Freezing one spin at a time: a lower bound for the dianion of 2-phenylbutadiene in the Hubbard model

The neutral parent is C₁₀H₁₀, with the SMILES C=CC(=C)c1ccccc1. Its 10 carbons, numbered in that order, have one π orbital each, and the 10 bonds are 1–2–3–4, 5–6–7–8–9–10, 3–5 and 5–10. The Hamiltonian is H = −t Σ hᵢⱼ + U Σ nᵢ↑nᵢ↓, where hᵢⱼ = Σσ (c†ᵢσ cⱼσ + h.c.) hops along a bond. Here t = 1 and U = 2, so energies are in units of t.

We bound E₀, the lowest energy of this finite lattice model with 12 π electrons, from below using only 10×10 matrices.

Bounds are rounded outwards (lower ones down, upper ones up), unless marked “about”. Gaps and percentages come from the printed numbers.

The Hückel levels are ±2.214, ±1.675, ±1 (twice) and ±0.539, so 12 free electrons close a shell below a gap of 0.461. Minimizing the one-body part and the interaction separately gives about −7.78. From above, the best determinant found, which breaks spin symmetry with |n↑ − n↓| up to 0.43, gives −4.428 and a Lanczos vector of spin 0 over 44,100 determinants gives E₀ ≤ −4.998, a correlation energy of 0.570.

Every multiplet has a state with six electrons of each spin. Write H = H↑ + H↓, where H↑ has the up spins' one-body terms and half of the interaction. The down electrons don't move in H↑ (a Falicov–Kimball model), so its minimum is found by freezing them on six atoms, raising those by 1, and filling the lowest six levels. H↓ has the same minimum. There are 210 patterns, in 128 symmetry classes, and all were bounded in interval arithmetic in 0.01 s. These are the lowest eight and the highest two. A bond is cut if just one of its ends holds a frozen electron.

frozen on | equivalent patterns | bonds cut | moving electrons there | energy ≥
{2, 5, 6, 7, 8, 9} | 2 | 5 | 2.76 | −2.9215
{2, 5, 6, 7, 9, 10} | 1 | 5 | 2.77 | −2.9157
{2, 3, 5, 6, 7, 9} | 2 | 6 | 2.76 | −2.8944
{3, 5, 6, 7, 8, 10} | 2 | 4 | 2.73 | −2.8909
{3, 5, 6, 7, 8, 9} | 2 | 4 | 2.76 | −2.8908
{2, 5, 6, 7, 8, 10} | 2 | 5 | 2.77 | −2.8907
{2, 3, 5, 7, 8, 9} | 1 | 6 | 2.75 | −2.8900
{3, 5, 6, 7, 9, 10} | 1 | 4 | 2.76 | −2.8897
{1, 2, 4, 5, 6, 7} | 2 | 5 | 3.07 | −2.3561
{1, 3, 4, 5, 6, 7} | 2 | 4 | 2.83 | −2.3538

With {2, 5, 6, 7, 8, 9} frozen, the filled levels are −1.726, −1.112, −0.502, −0.315, 0 and 0.734, and the next is 1.685. Before rounding, the filled levels add up to the table's first energy, so E₀ ≥ 2×(−2.9215) = −5.8430. That closes 70% of the distance from −7.78 to the upper bound and leaves 148% of the correlation energy.

Nothing yet makes the frozen and the moving electrons share one density, as the two spins do at Sᶻ = 0 in any multiplet. Adding Σ wᵢ(nᵢ↑ − nᵢ↓) to H↑ and subtracting it from H↓ leaves H unchanged, and keeps the halves mirror images. A moving electron now pays wᵢ and a frozen one −wᵢ. The table gives mean densities per spin and atom for the pattern above, each rounded on its own, and tuned values of w, with w₁ = 0.

equivalent atoms | frozen | moving | trial state | w
1 | 0 | 0.84 | 0.61 | 0
2 | 1 | 0.39 | 0.58 | −0.13
3 | 0 | 0.73 | 0.61 | −0.13
4 | 0 | 0.95 | 0.78 | 0.05
5 | 1 | 0.43 | 0.60 | −0.12
6, 10 | 1/2 | 0.62 | 0.56 | −0.09
7, 9 | 1 | 0.44 | 0.54 | −0.11
8 | 1 | 0.53 | 0.61 | −0.09

lowest patterns now | bonds cut | filled levels' sum ≥ | Σw over the pattern | energy ≥
{1, 2, 3, 4, 6, 9} | 5 | −3.1059 | −0.41 | −2.6959
{1, 5, 6, 7, 8, 9} | 4 | −3.2111 | −0.52 | −2.6911
{3, 6, 7, 8, 9, 10} | 5 | −3.3070 | −0.62 | −2.6870
{1, 5, 6, 7, 9, 10} | 4 | −3.2064 | −0.52 | −2.6864
{1, 2, 3, 4, 5, 8} | 4 | −3.1060 | −0.42 | −2.6860
{3, 5, 6, 7, 8, 10} | 4 | −3.3124 | −0.63 | −2.6824

So E₀ ≥ 2×(−2.6959) = −5.3918, and the gap shrinks by 53%, to 69% of the correlation energy. For other U and electron numbers N the same steps give:

U | N | a lowest pattern at w = 0 | bonds cut | E₀ ≥ | with tuned w | E₀ ≤ (determinant)
−4 | 12 | {1, 3, 4, 6, 8, 10} | 9 | −30.187 | −29.987 | −28.270
0.5 | 12 | {2, 5, 6, 7, 9, 10} | 5 | −10.208 | −9.986 | −9.919
4 | 12 | {3, 5, 6, 7, 8, 10} | 4 | −0.678 | −0.170 | 1.926
8 | 12 | {3, 5, 6, 7, 8, 10} | 4 | 8.353 | 8.990 | 11.555
16 | 12 | {3, 5, 6, 7, 8, 10} | 4 | 25.049 | 25.587 | 28.090
2 | 10 | {2, 4, 5, 7, 9} | 10 | −8.980 | −8.980 | −7.881
2 | 14 | {3, 5, 6, 7, 8, 9, 10} | 2 | −1.254 | −0.783 | −0.167